Casimir bounds for spins 1/2 on an octagonal bipyramid

All 10 sites have spin s = 1/2. H = Σ J Sᵢ·Sⱼ over 24 bonds:
J = 3 on 1–9, 1–10, 2–9, 2–10, 3–9, 3–10, 4–9, 4–10, 5–9, 5–10, 6–9, 6–10, 7–9, 7–10, 8–9, 8–10
J = 1 on 1–2, 1–8, 2–3, 3–4, 4–5, 5–6, 6–7, 7–8
Bound E₀, the lowest of its 1024 energies, by splitting H into solvable pieces.

Bounds are rounded outwards (lower ones down, upper ones up). Gaps come from the printed bounds.

If H is a sum of pieces, E₀ is at least the sum of their lowest eigenvalues. S(A) sums the spins on the sites A, so S(A)² = Σ s(s+1) + 2Σ Sᵢ·Sⱼ. Two such spins of sizes a and b, coupled to c (written a ⊗ b → c), have S(A)·S(B) = [c(c+1) − a(a+1) − b(b+1)]/2. Images are under the 32 symmetries generated by (2 8)(3 7)(4 6), (9 10) and (1 2 3 4 5 6 7 8).

Minimizing each bond, E₀ ≥ −8×(1/2)×(1/2 + 1) − 16×3×(1/2)×(1/2 + 1) = −42. That would need S₉·S(1…8) = −8×0.75 = −6, below its minimum −2.5.

A star is a site with some of its neighbours. A linear program shares the couplings among stars:
  2.5 S₉·S(1…8) ≥ −2.5×(1/2)×(4 + 1) = −6.25; likewise S₁₀·S(1…8)
  0.5 S₁·S(2,8,9,10) ≥ −0.5×(1/2)×(2 + 1) = −0.75 [8 images]
Pairs in several pieces get their full J: 2×0.5 = 1 on 1–2; 2.5 + 0.5 = 3 on 1–9 (and pairs equivalent by symmetry). So E₀ ≥ −2×6.25 − 8×0.75 = −18.5. No weights do better: ⟨Sᵢ·Sⱼ⟩ = −0.4375 on 1–2, 1–8, 2–3, 3–4, 4–5, 5–6, 6–7, 7–8; −0.3125 on 1–9, 1–10, 2–9, 2–10, 3–9, 3–10, 4–9, 4–10, 5–9, 5–10, 6–9, 6–10, 7–9, 7–10, 8–9, 8–10 obeys all such inequalities at this energy. But it makes S(1,2,9)² = 2.25 + 2×(−0.4375 − 2×0.3125) = 0.125, below its minimum 0.75.

Adding triangles:
  2 S₉·S(1…8) ≥ −2×(1/2)×(4 + 1) = −5; likewise S₁₀·S(1…8)
  0.25 S(1,2,9)² ≥ 0.25×(1/2)×(3/2) = 0.1875 [16 images]
Pairs in several pieces get their full J: 2×0.5 = 1 on 1–2; 2 + 2×0.5 = 3 on 1–9 (and pairs equivalent by symmetry). Subtract the squares' s(s+1) terms, 12×0.75 = 9. So E₀ ≥ −2×5 + 16×0.1875 − 9 = −16. Bicliques such as S(9,10)·S(1…8) gain nothing.

S(A)², S(B)² and S(A)·S(B) commute, so mixed pieces are solvable too, bonded or not:
  3 S₉·S(1…8) + (1/6) S(1…8)² is least at 1/2 ⊗ 4 → 7/2: 3×(−5/2) + (1/6)×20 = −25/6 [2 images]
  −(1/9) S(1,2)·S(4,5,7) + (1/12) S(1,2)² is least at 1 ⊗ 3/2 → 5/2: −(1/9)×(3/2) + (1/12)×2 = 0 [16 images]
  −(2/9) S₁·S₃ ≥ −(2/9)×(1/2)×(1/2) = −1/18; likewise S₁·S₇, S₂·S₄, S₂·S₈, S₃·S₅, S₄·S₆, S₅·S₇ and S₆·S₈
  −(2/9) S₁·S₅ ≥ −(2/9)×(1/2)×(1/2) = −1/18; likewise S₂·S₆, S₃·S₇ and S₄·S₈
Pairs in several pieces get their full J: 2×1/3 + 2×1/6 = 1 on 1–2; 2×1/3 − 4×1/9 − 2/9 = 0 on 1–3, 1–5; 2×1/3 − 6×1/9 = 0 on 1–4 (and pairs equivalent by symmetry). Subtract the squares' s(s+1) terms, (16/3)×(3/4) = 4. So E₀ ≥ −2×25/6 − 8×1/18 − 4×1/18 − 4 = −13.

Any state's mean energy bounds E₀ from above. A collinear state with 9, 10 down frustrates 1–2, 1–8, 2–3, 3–4, 4–5, 5–6, 6–7, 7–8 and gives −16×0.75 + 8×0.25 = −10. In a coupled state Sᵢ acts as gᵢS(A) (projection theorem), with g = 1 at first. Joining A to B adds the energy K times the product S(A)·S(B), where K = Σ J gᵢgⱼ over the bonds between them:
  Align S(1…8) to 4: g = 1/8, inner bonds 8×1×0.25 = 2.
  Align S(9,10) to 1: g = 1/2.
  S(1…8) with S(9,10), 4 ⊗ 1 → 3: product (12 − 20 − 2)/2 = −5, K = 16×3×(1/8)×(1/2) = 3, energy −15.
So E₀ ≤ 2 − 15 = −13, with S = 3.

method | certified E₀ | relative gap to −13.000
24 bonds | ≥ −42.000 | 223%
+ 582 stars | ≥ −18.500 | 42%
+ 16 triangles | ≥ −16.000 | 23%
+ 271 bicliques | ≥ −16.000 | 23%
30 pieces as above | ≥ −13.000 | 0
SDP, ⟨O†O⟩ ≥ 0 for O linear in the spins (6 moments, <0.1 s) | ≥ −30.001 | 131%
SDP, O quadratic (48 moments, 0.1 s) | ≥ −13.00001 | <0.001%
collinear | ≤ −10.000 | 23%
coupled | ≤ −13.000 | 0

The bounds meet: E₀ = −13 exactly, and the coupled state minimizes every piece of the last split at once.